When does the finite-range well ln²(r) first bind in four dimensions, ℓ = 0? Pointwise and averaged bounds

Take H = −∇² − g v(r) (ħ = 1, mass ½) in the continuum in four dimensions, with v(r) = ln²(r) for r < 1 and v = 0 beyond. Bound states with ℓ = 0 appear at g = g₁, g₂, …. Write the radial function at zero energy as f, and bound g₁ by iterating from f₀ = 1. Compare the start 1 − 2r/3, and the case of ℓ = 1.

Bounds are rounded outwards (lower ones down, upper ones up), and Temple's parameter ρ is rounded down. Errors and gaps come from the printed numbers.

Let h = Gf be the bounded solution of −h″ − 3h′/r = v f on r ≤ 1 with h′(1) = −2h(1), which joins on to the radial function 1/r² outside. G has a positive kernel and eigenvalues 1/gⱼ, so g₁ lies between the extremes of f/Gf for any positive f (Collatz–Wielandt). Put fₙ₊₁ = Gfₙ.

v f₀ = ln²(r)
f₁ = 1/8 − 7r²/64 + 3r² ln(r)/16 − r² ln²(r)/8
f₀/f₁ has its minimum 1/(1/8) = 8 at r = 0, and has its maximum 1/(1/64) = 64 at r = 1.
v f₁ = ln²(r)/8 − 7r² ln²(r)/64 + 3r² ln³(r)/16 − r² ln⁴(r)/8
f₂ = 21/2048 − 7r²/512 + 3r² ln(r)/128 − r² ln²(r)/64 + 703r⁴/165888 − 203r⁴ ln(r)/13824 + 13r⁴ ln²(r)/576 − 19r⁴ ln³(r)/1152 + r⁴ ln⁴(r)/192
f₁/f₂ has its minimum (1/8)/(21/2048) = 256/21 ≈ 12.190 at r = 0, and has its maximum (1/64)/(17/20736) = 324/17 ≈ 19.059 at r = 1. Then f₃ and f₄ are found in the same way, but not written out.

G is symmetric, so aᵢ₊ⱼ = ∫₀¹ r³ v fᵢ fⱼ dr depends only on i + j, and each aₖ/aₖ₊₁ is a Rayleigh quotient above g₁.
a₀ = 1/32 = 0.03125
a₁ = 1/256 − 7/6912 − 1/1152 − 1/2592 = 17/10368 ≈ 0.001639660, a₀/a₁ = 324/17 ≈ 19.05882
a₂ = 68657/679477248 ≈ 0.0001010439, a₁/a₂ = 1114112/68657 ≈ 16.22722
a₃ ≈ 6.476771×10⁻⁶, a₂/a₃ ≈ 15.60096
a₄ ≈ 4.199032×10⁻⁷, a₃/a₄ ≈ 15.42444

Temple's inequality needs a number ρ ≤ g₂. Here Tr G = ∫₀¹ r v dr/2 = 1/8 = 0.125, so g₁ ≤ a₁/a₂ ≤ 16.23 gives g₂ ≥ 1/(1/8 − 1/16.23) ≥ 15.7. Likewise Tr G² = 5/1024 ≈ 0.0048828 gives g₂ ≥ 30.3. With ρ = 30.3, g₁ ≥ (ρaₖ₊₁ − aₖ)/(ρaₖ₊₂ − aₖ₊₁) if the numerator is positive, and k = 0 gives about 0.0184317/0.00142197. The row for fₙ gives the extremes of fₙ₋₁/fₙ, and then Temple's lower and Rayleigh's upper bound from the unrounded moments up to a₂ₙ, each pair with its relative gap.

iterate | least ratio | greatest | gap/g₁ | Temple | Rayleigh | gap/g₁
f₁ | 8.0 | 64.0 | 365% | 12.9 | 16.23 | 22%
f₂ | 12.1 | 19.1 | 46% | 15.24 | 15.425 | 1.2%
f₃ | 14.1 | 16.23 | 14% | 15.3351 | 15.3530 | 0.12%
f₄ | 14.89 | 15.61 | 4.7% | 15.34360 | 15.34548 | 0.012%

A validated node count gives 15.344587 < g₁ < 15.344588, and g₂ ≈ 46.69. Measured from the middle of that interval, the last step divided the least ratio's error by 2.7 and Rayleigh's by 9.4. Knowing g₂ ≥ 46.6 would raise Temple's bound at f₂ to 15.3371, and cut its error from 0.68% to 0.049%.

Starting instead from f₀ = 1 − 2r/3:
v f₀ = ln²(r) − 2r ln²(r)/3
f₁ = 65/648 − 7r²/64 + 3r² ln(r)/16 − r² ln²(r)/8 + 196r³/10125 − 32r³ ln(r)/675 + 2r³ ln²(r)/45
f₀/f₁ has an interior minimum just above 9.9 at r ≈ 0.013, and has its maximum (1/3)/(247/24000) = 8000/247 ≈ 32.389 at r = 1. Then f₂ is found in the same way, but not written out.
a₀ = 1/32 − 8/375 + 1/243 = 13639/972000 ≈ 0.01403189
a₁ ≈ 0.0008310350, a₀/a₁ ≈ 16.88484
a₂ ≈ 0.00005272389, a₁/a₂ ≈ 15.76202
So a₁/a₂ gives g₁ ≤ 15.77, an error of 2.8% instead of 5.8%, and f₁/f₂ lies between 12.9 and 17.8, a gap of 32% instead of 46%.

For ℓ = 1, the radial function is r f, −h″ − 5h′/r = v f with h′(1) = −4h(1), and aᵢ₊ⱼ = ∫₀¹ r⁵ v fᵢ fⱼ dr. From f₀ = 1:
v f₀ = ln²(r)
f₁ = 1/16 − 13r²/216 + r² ln(r)/9 − r² ln²(r)/12
f₀/f₁ has its minimum 1/(1/16) = 16 at r = 0, and has its maximum 1/(1/432) = 432 at r = 1.
v f₁ = ln²(r)/16 − 13r² ln²(r)/216 + r² ln³(r)/9 − r² ln⁴(r)/12
f₂ = 127/55296 − 13r²/3456 + r² ln(r)/144 − r² ln²(r)/192 + 2645r⁴/1769472 − 407r⁴ ln(r)/73728 + 509r⁴ ln²(r)/55296 − 17r⁴ ln³(r)/2304 + r⁴ ln⁴(r)/384
f₁/f₂ has its minimum (1/16)/(127/55296) = 3456/127 ≈ 27.213 at r = 0, and has its maximum (1/432)/(53/1769472) = 4096/53 ≈ 77.283 at r = 1.
a₀ = 1/108 ≈ 0.009259259
a₁ = 1/1728 − 13/55296 − 1/6144 − 1/16384 = 53/442368 ≈ 0.0001198098, a₀/a₁ = 4096/53 ≈ 77.28302
a₂ ≈ 2.1690344×10⁻⁶, a₁/a₂ = 178875000/3238351 ≈ 55.23645
a₃ ≈ 4.4027215×10⁻⁸, a₂/a₃ ≈ 49.26576
a₄ ≈ 9.3611504×10⁻¹⁰, a₃/a₄ ≈ 47.03184
Tr G³ = 353/28311552 ≈ 0.000012468 and g₁ ≤ a₁/a₂ ≤ 55.24 allow ρ = 53.4. Temple's quotient at f₂ is about (1.82019×10⁻⁷)/(5.96133×10⁻⁹), so the moments give 30.5 ≤ g₁ ≤ 47.1, while f₁/f₂ lies between 27.2 and 77.3. These gaps are 37% and 111% of the node count's g₁ ≈ 45.25.